A moment bootstrap for the t–J model on the sodalite net at n = 3/4

Spin-½ electrons move on an infinite three-dimensional lattice with sites A, B, C, D, E and F in each cell, and the operators c are projected so that no site is doubly occupied. Each cell's bonds, with the far end's cell offset in brackets, are A–B, A–C, B–D, C–E, D–F, E–F, A–E(1,0,0), B–F(1,0,0), C–B(0,1,0), E–D(0,1,0), D–A(0,0,1), F–C(0,0,1). Each site has four bonds.

  H = Σ_bonds [−t T_ij + J(S_i·S_j − (1/4) n_i n_j)],

with T_ij = Σ_σ (c†_iσ c_jσ + h.c.), n_i = n_i↑ + n_i↓ and S_i the spin at i. Here t = 1 and J = 0.2. There are n = 3/4 electrons per site, or 9/2 per cell, and e is the ground-state energy per site. Which families of operators raise the lower bound on e most?

Bounds on e are rounded outwards (lower ones down, upper ones up), and a tiny safety margin can shift even round values. Gaps and percentages come from the rounded bounds.

For any operators O_a, the matrix ⟨O_a† O_b⟩ is positive semidefinite. The expectation values (moments) of a ground state averaged over the symmetries of H obey this. So the least energy of all symmetric moments that do, and that have the given density, is a lower bound, which a sum of squares certifies. Sites are named by position, so B100 is site B of cell (1,0,0). The equation of motion
  [c↑(A001), H] = −[c↑(D000) + c↑(B001) + c↑(C001) + c↑(E101)] − 0.05 [n(D000) + n(B001) + n(C001) + n(E101)] c↑(A001) + 0.1([S(D000) + S(B001) + S(C001) + S(E101)]·σ c(A001))↑ + 0.5 n(A001) [c↑(D000) + c↑(B001) + c↑(C001) + c↑(E101)] − (S(A001)·σ [c(D000) + c(B001) + c(C001) + c(E101)])↑
suggests which O to try, with σ the Pauli matrices.

Positive density matrices on single bonds, kept throughout, give e ≥ −1.2001. At that optimum the amplitudes g = ⟨c†_i↑ c_j↑⟩ around a site have Σg² = 4 × 0.125² ≈ 0.063, within Pauli's limit ⟨n↑⟩(1 − ⟨n↑⟩) = 0.375 × 0.625 ≈ 0.234. Operators are taken from windows: those of radius 0 to 3, counted in bonds, around the sites A000 B000 hold 2, 8, 22 and 48 sites. Taking as O every c_i and c†_i in the largest window gains nothing at this precision. That optimum has Σg² = 4 × 0.125² ≈ 0.063. The site is empty, spin up or spin down with probabilities 0.250, 0.375 and 0.375, and Cauchy–Schwarz limits Σg² to 0.250 × 0.375 ≈ 0.094.

Upper bounds come from trial states. Uncorrelated sites, filled at random, have energy −0.05625. A Fermi sea with one fixed spin direction on each site (a net spin of 0.38 per site) gives e ≤ −0.6547. Separate rods holding 3/4 of the bonds, in matrix-product states of bond dimension 120, give e ≤ −0.6454. A gap is the distance from a lower bound to −0.6547, relative to the energy −0.05625 + 0.6547 ≈ 0.5985 gained over the uncorrelated sites.

Each round now tries every remaining family and keeps the best. One-site operators fill the window of radius 3, and the others that of radius 2, which has 26 bonds. Here a pair i, j is a bond; a triple i, j, k is any three connected sites; l is two bonds from i; ñ_i = n_i − 2/3. Adjoints and all spin components are included. The 5-site ρ is the density matrix of the sites A000 B000 C000 E100 F100. A ground state also has ⟨[H, O]⟩ = 0, which is tried for number-conserving O of low degree whose equation needs no new moments. Trials above a size limit were skipped. Each entry is the rise of the rounded lower bound, in percent of the distance 0.5454 from −1.2001 to the upper bound, and 0 stands for anything under 0.05.
family | new moments at first | round 1 | round 2 | round 3
{n_i, S_i, c†_i c_j} | 259 | 34.9 | 0 | 0
c_i c_j | 54 | 0 | 2.6 | 0
ñ_i c_j | 171 | 19.2 | 3.2 | kept
S_i c_j | 253 | 60.3 | kept | kept
S_i S_j | 78 | 7.2 | 0 | 0
ñ_i ñ_j | 29 | 0 | 0 | 0
c_i c_j c_k | 579 | 0 | 0 | 0.1
c†_i c_l | 381 | 0 | 0 | 0
S_i c_l | 858 | 0 | not tried | not tried
S_i S_l | 289 | 0 | 0 | 0
5-site ρ | 291 | 48.2 | 2.3 | 0.5
⟨[H, O]⟩ = 0 | 0 | no equations | no equations | 0
Once S_i c_j is in, the gain from c_i c_j grows from 0% to 2.6%. Most of what 5-site ρ offered in round 1 is also supplied by S_i c_j. Most of what {n_i, S_i, c†_i c_j} offered in round 1 is also supplied by S_i c_j.

In the ladder each row adds to those above it. The last columns are some uncertified means at one optimum. Sums and limits use their unrounded values.
added | moments | largest matrix | seconds for this solve alone | lower bound | gap | T_ij | S_i·S_j | n_i n_j | Σg² | its Cauchy–Schwarz limit
bonds only | 4 | 2 | <0.1 | −1.2001 | 91% | 0.500 | −0.375 | 0.500 | 0.063 | 0.094
c_i | 39 | 48 | <0.1 | −1.2001 | 91% | 0.500 | −0.375 | 0.500 | 0.063 | 0.094
S_i c_j | 292 | 100 | 0.8 | −0.8710 | 36% | 0.385 | −0.128 | 0.500 | 0.037 | 0.094
ñ_i c_j | 597 | 152 | 3 | −0.8536 | 33% | 0.371 | −0.145 | 0.528 | 0.034 | 0.094
5-site ρ | 835 | 152 | 3 | −0.8510 | 33% | 0.371 | −0.138 | 0.531 | 0.034 | 0.094
A spin with four neighbours has Σ_j S_i·S_j ≥ −1.5. In the row 'c_i', a site holds a spin with probability 0.750, which allows −1.125, yet the sum is −1.500. The later rows respect this to 0.01.

From the bound −0.8510 after round 3, leaving out S_i c_j costs 0.0846; c_i costs 0.0773; ñ_i c_j costs 0.0073; 5-site ρ costs 0.0026.

The gap 0.1963 of the best bound splits among the terms of H by the difference of their uncertified means:
term | coefficient per site | mean in the bound | in the best trial state | part of the gap
T_ij | −2 | 0.371 | 0.327 | 0.088
S_i·S_j | 0.4 | −0.138 | 0.134 | 0.109
n_i n_j | −0.1 | 0.531 | 0.536 | −0.001

Result: −0.8510 ≤ e ≤ −0.6547, a gap of 33%.